Cutting an 11-site piece of the triangular lattice into fragments: lower bounds in the Hubbard model

The sites, with one orbital each, lie on a triangular grid:

   1       2
 3   4   5
   6       7   8
     9  10  11

The 15 nearest-neighbour bonds are 3–4–5, 7–8, 9–10–11, 1–3, 1–4, 2–5, 3–6, 4–6, 5–7, 6–9, 7–10, 7–11 and 8–11. The Hamiltonian is H = −Σ tᵢⱼhᵢⱼ + U Σ nᵢ↑nᵢ↓, where hᵢⱼ = Σσ (c†ᵢσ cⱼσ + h.c.) hops along a bond. The hopping tᵢⱼ is 0.5 on 3–4 and 7–11, and 1 on the other bonds, with U = 4.

We bound E₀, the lowest energy of this finite lattice model with 10 electrons, using interacting pieces of at most five sites.

Bounds are rounded outwards (lower ones down, upper ones up), unless marked “about”. Gaps and percentages come from the printed numbers.

From above, the best determinant found, which breaks spin symmetry with |n↑ − n↓| up to 0.87, gives −6.908 and a Lanczos vector of spin 0 over 213,444 determinants gives E₀ ≤ −8.157, with a hopping energy of −11.7. For a lower bound, put xᵢ = nᵢ − 1 and qᵢ = xᵢ²/2. Since Σxᵢ = −1, the on-site terms equal 4Σqᵢ − 2, and any multiple μ(Σxᵢ + 1) can be subtracted. If H is cut into pieces, E₀ is at least the sum of their lowest eigenvalues, each taken over all electron numbers N and spins S (Anderson's bound).

Start with the bonds. Each term is shared equally among those of the 15 pieces that contain it. Here μ = −2.4, which leaves a constant of 0.4. Like pieces share a row.

piece | how many | N, S | energy ≥
−h₁₃ + 2q₁ + (4/3)q₃ + 1.2x₁ + 0.8x₃ | 4 | 2, 0 | −1.350
−h₁₄ + 2q₁ + q₄ + 1.2x₁ + 0.6x₄ | 2 | 2, 0 | −1.427
−h₂₅ + 4q₂ + (4/3)q₅ + 2.4x₂ + 0.8x₅ | 1 | 1, 1/2 | −1.276
−0.5h₃₄ + (4/3)q₃ + q₄ + 0.8x₃ + 0.6x₄ | 2 | 1, 1/2 | −0.617
−h₃₆ + (4/3)(q₃ + q₆) + 0.8(x₃ + x₆) | 2 | 2, 0 | −1.442
−h₄₅ + q₄ + (4/3)q₅ + 0.6x₄ + 0.8x₅ | 4 | 2, 0 | −1.506

So E₀ ≥ 0.4 − 4×1.350 − 2×1.427 − 1.276 − 2×0.617 − 2×1.442 − 4×1.506 = −19.272. The pieces' ground states disagree: ⟨q₃⟩ is 0.158 in {1, 3} but 0.258 in {3, 4} (the symmetry-averaged trial state has 0.142). Moving a little of a term to the piece where it contributes the higher energy raises the sum.

The next table tunes the shares, then adds a free-electron piece that spans the whole graph (its minimum is −Σ|one-electron levels|), and then lets overlapping pieces trade terms Sᵢ·Sⱼ, xᵢxⱼ and longer hops that cancel in the sum. Each entry has its own tuned μ. A piece that lies inside a larger one is dropped. A linking piece is a bond that those rings miss, with its neighbours if that makes at most six.

pieces | how many | sites in each | equal | tuned | free piece | trades | gap/hopping energy | seconds
bonds | 15 | 2 | −19.24 | −18.86 | −12.53 | −12.53 | 37% | 0.7
stars (a site and its neighbours) | 6 | 3–5 | −10.17 | −9.22 | −9.22 | −9.17 | 8.7% | 1.7
connected triples | 22 | 3 | −13.80 | −12.32 | −11.20 | −10.94 | 24% | 1.9
connected sets of four | 33 | 4 | −13.07 | −9.46 | −9.46 | −9.31 | 9.9% | 6.3
fused triangles (joined in pairs where they share a bond) with linking pieces | 5 | 4–5 | −10.15 | −9.34 | −9.34 | −9.22 | 9.1% | 1.2

For the stars, the three steps remove 47%, 0% and 2% of the equal shares' gap. Without the free piece, the tuned bonds do worse than simply dropping U, which gives about −14.33.

Here is a whole certificate on the stars, with the shares from the column “tuned” rounded. Here μ = −0.7, which leaves a constant of −1.3. Copies are images under the symmetry (1↔8, 3↔11, 4↔7, 6↔10). A piece's slack is its mean in the symmetry-averaged trial state less its bound.

piece | copies | N, S | energy ≥ | slack
−(h₁₃ + h₁₄) − 0.5h₃₄ − 0.7(h₃₆ + h₄₆) − 0.4h₄₅ + 4q₁ + 3.8q₃ + 3.6q₄ + 0.6q₅ + 0.7q₆ + 0.7x₁ + 0.6(x₃ + x₄) + 0.1(x₅ + x₆) | 2 | 5, 1/2 | −2.140 | 0.197
−h₂₅ − 0.6(h₄₅ + h₅₇) + 4q₂ + 0.3(q₄ + q₇) + 2.8q₅ + 0.7x₂ + 0.1(x₄ + x₇) + 0.5x₅ | 1 | 4, 1 | −1.520 | 0.159
−0.3(h₃₆ + h₄₆) − 0.4h₆₉ + 0.2q₃ + 0.1q₄ + 2.5q₆ + 0.3q₉ + 0.1(x₃ + x₉) + 0.4x₆ | 2 | 3, 1/2 | −0.669 | 0.192
−0.6(h₆₉ + h₉,₁₀) + 0.8(q₆ + q₁₀) + 3.4q₉ + 0.2(x₆ + x₁₀) + 0.5x₉ | 1 | 3, 1/2 | −0.864 | 0.206

So E₀ ≥ −1.3 − 2×2.140 − 1.520 − 2×0.669 − 0.864 = −9.302. The slacks of all copies add up to 1.143, which is this certificate's gap up to rounding, and 34% of that lies in the piece on {1, 3, 4, 5, 6} and its image. The best entry in the table of all the cuts gives −9.17 ≤ E₀ ≤ −8.157.